Sturm sequences for eight atoms in a Kerr cavity with seven excitations

A boson a and a spin 4 have H = Ua†²a² + δa†a + g(a†S⁻ + aS⁺), with a†a + Sᶻ = 3. Enclose the two lowest levels E₀ and E₁ for
  (a) U = 3, δ = 4, g = 1
  (b) U = 2, δ = 1, g = 3
  (c) U = 1, δ = 8, g = 1
  (d) U = −2, δ = −6, g = 3

Bounds are rounded outwards (lower ones down, upper ones up), and square roots are rounded up. Percentages come from the rounded numbers as printed, and are rounded up.

(a) In the states with k photons, for k = 0 to 7, H is tridiagonal, and the squared element from k to k + 1 is cₖ = g²(k + 1)(7 − k)(k + 2). The diagonal is d = (0, 4, 14, 30, 52, 80, 114, 154), and c = (14, 36, 60, 80, 90, 84, 56). With √c ≤ (3.8, 6, 7.8, 9, 9.5, 9.2, 7.5), Gershgorin gives E₀ ≥ −5.8. Gaussian elimination writes H − E as a sum of squares, weighted by the pivots q₀ = d₀ − E and qₖ₊₁ = dₖ₊₁ − E − cₖ/qₖ. By Sylvester's law of inertia, as many are negative as there are levels below E. They are exact fractions, shown rounded:
E | pivots (rounded) | levels below E
−3.1 | 3.10, 2.58, 3.17, 14.16, 49.45, 81.28, 116.07, 156.62 | 0
−3 | 3.00, 2.33, 1.57, −5.18, 70.44, 81.72, 115.97, 156.52 | 1
3.5 | −3.50, 4.50, 2.50, 2.50, 16.50, 71.05, 109.32, 149.99 | 1
3.6 | −3.60, 4.29, 2.01, −3.51, 71.21, 75.14, 109.28, 149.89 | 2
So −3.1 < E₀ < −3 and 3.5 < E₁ < 3.6. E₁ − E₀ is 6.6 to within 1.6%.

(b) The diagonal is d = (0, 1, 6, 15, 28, 45, 66, 91), and c = (126, 324, 540, 720, 810, 756, 504). With √c ≤ (11.3, 18, 23.3, 26.9, 28.5, 27.5, 22.5), Gershgorin gives E₀ ≥ −35.3.
E | pivots (rounded) | levels below E
−27.9 | 27.90, 24.38, 20.61, 16.70, 12.79, 9.58, 14.99, 85.28 | 0
−27.8 | 27.80, 24.27, 20.45, 16.39, 11.88, 4.61, −70.31, 125.97 | 1
−12 | 12.00, 2.50, −111.60, 31.84, 17.39, 10.41, 5.38, 9.38 | 1
−11.9 | 11.90, 2.31, −122.25, 31.32, 16.91, 9.00, −6.12, 185.21 | 2
So −27.9 < E₀ < −27.8 and −12 < E₁ < −11.9. E₁ − E₀ is 15.9 to within 0.7%.

(c) The diagonal is d = (0, 8, 18, 30, 44, 60, 78, 98), and c = (14, 36, 60, 80, 90, 84, 56). With √c ≤ (3.8, 6, 7.8, 9, 9.5, 9.2, 7.5), Gershgorin gives E₀ ≥ −3.8.
E | pivots (rounded) | levels below E
−1.9 | 1.90, 2.53, 5.68, 21.34, 42.15, 59.76, 78.49, 99.19 | 0
−1.8 | 1.80, 2.02, 2.00, 1.77, 0.53, −109.49, 80.57, 99.10 | 1
6.2 | −6.20, 4.06, 2.93, 3.31, 13.66, 47.21, 70.02, 91.00 | 1
6.3 | −6.30, 3.92, 2.52, −0.10, 879.10, 53.60, 70.13, 90.90 | 2
So −1.9 < E₀ < −1.8 and 6.2 < E₁ < 6.3. E₁ − E₀ is 8.1 to within 1.3%.

(d) The diagonal is d = (0, −6, −16, −30, −48, −70, −96, −126), and c = (126, 324, 540, 720, 810, 756, 504). With √c ≤ (11.3, 18, 23.3, 26.9, 28.5, 27.5, 22.5), Gershgorin gives E₀ ≥ −148.5.
E | pivots (rounded) | levels below E
−142 | 142.00, 135.11, 123.60, 107.63, 87.31, 62.72, 33.95, 1.15 | 0
−141 | 141.00, 134.11, 122.58, 106.59, 86.25, 61.61, 32.73, −0.40 | 1
−107 | 107.00, 99.82, 87.75, 70.85, 48.84, 20.41, −26.03, 0.36 | 1
−106 | 106.00, 98.81, 86.72, 69.77, 47.68, 19.01, −29.76, −3.07 | 2
So −142 < E₀ < −141 and −107 < E₁ < −106. E₁ − E₀ is 35 to within 2.9%.